Bazley's bounds for two anyons with statistics parameter 1/2 in a trap, with dipolar repulsion

Two anyons in a plane gain the phase exp(iπα), α = 1/2, on exchange, and their wavefunction vanishes at contact. They have H = ½(p₁² + p₂² + r₁² + r₂²) + V in oscillator units, with V = 50/r³ at distance r. E is the lowest level with relative angular momentum −2 + α and an unexcited centre of mass.

Bounds are rounded outwards (lower ones down, upper ones up). Gaps come from the printed numbers.

Write the state as f(r) times the free r^(3/2) exp(−r²/4). On f, H = 7/2 + K + V, and means ⟨…⟩ have the weight r⁴ exp(−r²/2). Here Krᵏ = k rᵏ − k(k + 3) rᵏ⁻², so Kr² = −10 + 2r² and Kr⁴ = −28r² + 4r⁴. ⟨Krᵏ⟩ = 0 and ⟨r⟩ = μ = (8/3)√(2/π) ≈ 2.127692 give ⟨r⁻³⟩ = (1/8)μ, ⟨r⁻¹⟩ = (1/4)μ, ⟨r²⟩ = 5, ⟨r³⟩ = 6μ, ⟨r⁴⟩ = 35, ⟨r⁵⟩ = 48μ, ⟨r⁶⟩ = 315, ⟨r⁷⟩ = 480μ, ⟨r⁸⟩ = 3465, ⟨r⁹⟩ = 5760μ and ⟨r¹¹⟩ = 80640μ.

K has eigenfunctions f₀ = 1, f₁ = 1 − (1/5)r² and f₂ = 1 − (2/5)r² + (1/35)r⁴, at 0, 2 and 4, and ⟨f₁²⟩ = ⟨1 − (2/5)r² + (1/25)r⁴⟩ = 1 − 2 + 7/5 = 2/5 and ⟨f₂²⟩ = ⟨1 − (4/5)r² + (38/175)r⁴ − (4/175)r⁶ + (1/1225)r⁸⟩ = 1 − 4 + 38/5 − 36/5 + 99/35 = 8/35. If P projects on the first n, Schwarz's inequality gives Bazley's V ≥ P(PV⁻¹P)⁻¹P. K plus this smaller operator is an n × n matrix with all other levels untouched, so its levels are lower bounds. V⁻¹ = r³/50 needs
⟨f₀|r³|f₀⟩ = ⟨r³⟩ = 6μ
⟨f₀|r³|f₁⟩ = ⟨r³ − (1/5)r⁵⟩ = 6μ − (48/5)μ = −(18/5)μ
⟨f₁|r³|f₁⟩ = ⟨r³ − (2/5)r⁵ + (1/25)r⁷⟩ = 6μ − (96/5)μ + (96/5)μ = 6μ
⟨f₀|r³|f₂⟩ = ⟨r³ − (2/5)r⁵ + (1/35)r⁷⟩ = 6μ − (96/5)μ + (96/7)μ = (18/35)μ
⟨f₁|r³|f₂⟩ = ⟨r³ − (3/5)r⁵ + (19/175)r⁷ − (1/175)r⁹⟩ = 6μ − (144/5)μ + (1824/35)μ − (1152/35)μ = −(18/5)μ
⟨f₂|r³|f₂⟩ = ⟨r³ − (4/5)r⁵ + (38/175)r⁷ − (4/175)r⁹ + (1/1225)r¹¹⟩ = 6μ − (192/5)μ + (3648/35)μ − (4608/35)μ + (2304/35)μ = 6μ.
Normalized, V⁻¹ ≈ [[0.2553, −0.2422, 0.04578], [−0.2422, 0.6383, −0.5066], [0.04578, −0.5066, 1.117]], which is inverted before rounding.
n = 1 gives the level 50/(6μ) ≈ 3.917, but f₁ stays at 2, so only E − 7/2 ≥ 2.
For n = 2, inverting and adding K gives [[6.1197, 2.3223], [2.3223, 4.4479]], with lowest eigenvalue 5.2838 − √(0.8359² + 2.3223²) ≈ 2.816 < 4, so E − 7/2 ≥ 2.815.
For n = 3, inverting and adding K gives [[7.4966, 4.0640, 1.5360], [4.0640, 6.6510, 1.9429], [1.5360, 1.9429, 5.7135]], with lowest eigenvalue 2.905 < 6, so E − 7/2 ≥ 2.905.

From above, ⟨1/r³ − (1/5)/r⟩ = (1/8)μ − (1/20)μ = (3/40)μ and ⟨1/r³ − (2/5)/r + (1/25)r⟩ = (1/8)μ − (1/10)μ + (1/25)μ = (13/200)μ give the Ritz matrix [[13.2981, 12.6157], [12.6157, 19.2875]], with lowest eigenvalue 16.2928 − √(2.9947² + 12.6157²) ≈ 3.327. Here are the bounds on E − 7/2, with gaps relative to V's shift of this level, about 2.92.
n | lower | upper | gap
1 | 2.000 | 13.299 | 387%
2 | 2.815 | 3.327 | 18%
4 | 2.9146 | 2.9172 | 0.089%
8 | 2.916400 | 2.916456 | 0.0019%
16 | 2.9164079 | 2.9164126 | 0.00016%
32 | 2.916410356 | 2.916410385 | 9.9×10⁻⁷%
Inner projections and Rayleigh–Ritz on 12 powers of r, odd ones included (60 ms), give 2.916410361 ≤ E − 7/2 ≤ 2.916410417. Altogether 6.416410361 ≤ E ≤ 6.416410385.